Ground-state bootstrap of a circuit of four Josephson junctions on three islands

Superconducting islands 1, 2 and 3 and the ground, 0, are joined by the junctions 1–0, 1–2 (flux phase π/2), 2–0 and 3–0. A junction of the default area, 1, has capacitance C and Josephson energy 3, in units of e²/2C. A further capacitance C joins each of 1–2 and 2–3. H = 4nᵀc⁻¹n + V, where c is the capacitance matrix in units of C, nⱼ = −i ∂/∂φⱼ counts Cooper pairs, with no cut-off, and
  V = −3 cos φ₁ − 3 cos φ₂ − 3 cos φ₃ + 3 sin(φ₁ − φ₂).
Bound the ground energy E₀ on both sides.

Bounds, including derived ones, are rounded outwards (lower ones down, upper ones up). Gaps and growth factors come from the printed numbers.

Here c = [3, −2, 0; −2, 4, −1; 0, −1, 2], so the charging energy is (28n₁² + 32n₁n₂ + 16n₁n₃ + 24n₂² + 24n₂n₃ + 32n₃²)/13. For an angle θ, write i[H, θ] = 2κm with [θ, m] = i, and V′ = i[m, V]. The stationarity of m sin tθ is the recursion 2κt⟨m cos tθ m⟩ = ⟨V′ sin tθ⟩ − ½κt³⟨cos tθ⟩. For instance, at t = 1:
  θ = φ₁: κ = 28/13, m = (7n₁ + 4n₂ + 2n₃)/7, V′ = (21 sin φ₁ + 12 sin φ₂ + 6 sin φ₃ + 9 cos(φ₁ − φ₂))/7
    ⟨m cos θ m⟩ = (273 − 196⟨cos φ₁⟩ + 117⟨sin φ₂⟩ − 273⟨cos 2φ₁⟩ − 156⟨cos(φ₁ + φ₂)⟩ − 78⟨cos(φ₁ + φ₃)⟩ + 78⟨cos(φ₁ − φ₃)⟩ + 156⟨cos(φ₁ − φ₂)⟩ + 117⟨sin(2φ₁ − φ₂)⟩)/784
  θ = φ₁ − φ₂: κ = 20/13, m = 0.6n₁ − 0.4n₂ − 0.2n₃, V′ = 1.8 sin φ₁ − 1.2 sin φ₂ − 0.6 sin φ₃ + 3 cos(φ₁ − φ₂)
    ⟨m cos θ m⟩ = (78⟨cos φ₁⟩ + 117⟨cos φ₂⟩ − 100⟨cos(φ₁ − φ₂)⟩ − 117⟨cos(2φ₁ − φ₂)⟩ + 39⟨cos(φ₁ − φ₂ + φ₃)⟩ − 39⟨cos(φ₁ − φ₂ − φ₃)⟩ − 78⟨cos(φ₁ − 2φ₂)⟩ + 195⟨sin(2φ₁ − 2φ₂)⟩)/400

For a real periodic F, H is the local energy ε = (H exp F)/exp F plus a positive form in the operators ∂ⱼ − ∂ⱼF. Take
  F = 0.5 cos φ₁ + 0.6 cos φ₂ + 0.5 cos φ₃ − 0.6 sin(φ₁ − φ₂)
  ∂₁F = −0.5 sin φ₁ − 0.6 cos(φ₁ − φ₂)
  ∂₂F = −0.6 sin φ₂ + 0.6 cos(φ₁ − φ₂)
  ∂₃F = −0.5 sin φ₃
  ε = (−771 − 1250 cos φ₁ + 144 sin φ₁ − 1230 cos φ₂ − 180 sin φ₂ − 1150 cos φ₃ + 175 cos 2φ₁ + 240 cos(φ₁ + φ₂) + 100 cos(φ₁ + φ₃) − 100 cos(φ₁ − φ₃) − 240 cos(φ₁ − φ₂) + 1350 sin(φ₁ − φ₂) + 216 cos 2φ₂ + 180 cos(φ₂ + φ₃) − 180 cos(φ₂ − φ₃) + 200 cos 2φ₃ − 180 sin(2φ₁ − φ₂) + 60 sin(φ₁ − φ₂ + φ₃) − 60 sin(φ₁ − φ₂ − φ₃) − 144 sin(φ₁ − 2φ₂) − 180 cos(2φ₁ − 2φ₂))/650
A sum of squares proves ε ≥ −7, so E₀ ≥ −7.

At level L, an operator O combines products of up to L of V's exponentials, and of up to L − 1 with one nⱼ. Every state has ⟨O†O⟩ ≥ 0, and the ground state is stationary and has ⟨O†[H, O]⟩ ≥ 0 too. The least and greatest ⟨H⟩ that they allow bound E₀, by exactly checked semidefinite duals. The gap is from the lower bound to the best trial energy, relative to the zero-point energy, E₀ − min V ≈ 5.17.

L | operators | lower, from ⟨O†O⟩ alone | lower | upper | gap | seconds
1 | 12 | −6.20 | −6.07 | none | 0.087 | 0.1
2 | 62 | −5.669 | −5.632 | −4.03 | 0.0023 | 28

Trial states give E₀ ≤ −4.93 (a product state) and E₀ ≤ −5.620 (all |nⱼ| ≤ 9). With constraints left out at level 2:

restriction | lower | distance from the best trial energy grows by
only multiples of one term's angle | −5.637 | ×1.4
no product of two exponentials | −5.695 | ×6.3
no new operator uses φ₁ − φ₂ | −5.647 | ×2.3

The constraints bound other means too. The last two columns are uncertified.

mean of | certified at level 2, with ⟨H⟩ ≤ the trial energy | an optimum of ⟨O†O⟩ ≥ 0 at level 1 | product state
cos φ₁ | [0.627, 0.638] | 0.64 | 0.67
sin(φ₁ − φ₂) | [−0.6811, −0.6716] | −0.68 | −0.47
cos φ₂ | [0.653, 0.664] | 0.66 | 0.69
cos φ₃ | [0.655, 0.693] | 0.69 | 0.66

With a flux phase of 0 on junction 1–2 instead, level 2 and a trial state put E₀ in [−6.547, −6.534], lower by at least 0.902. With a flux phase of π on junction 1–2 instead, level 2 and a trial state put E₀ in [−3.612, −3.600], higher by at least 2.00. Second-order perturbation theory gives −9.28, which is provably too low. The harmonic approximation min V + ½Σω, with min V ≈ −10.794 and ω ≈ 2.83, 3.68, 4.68, gives −5.199, which is provably too high.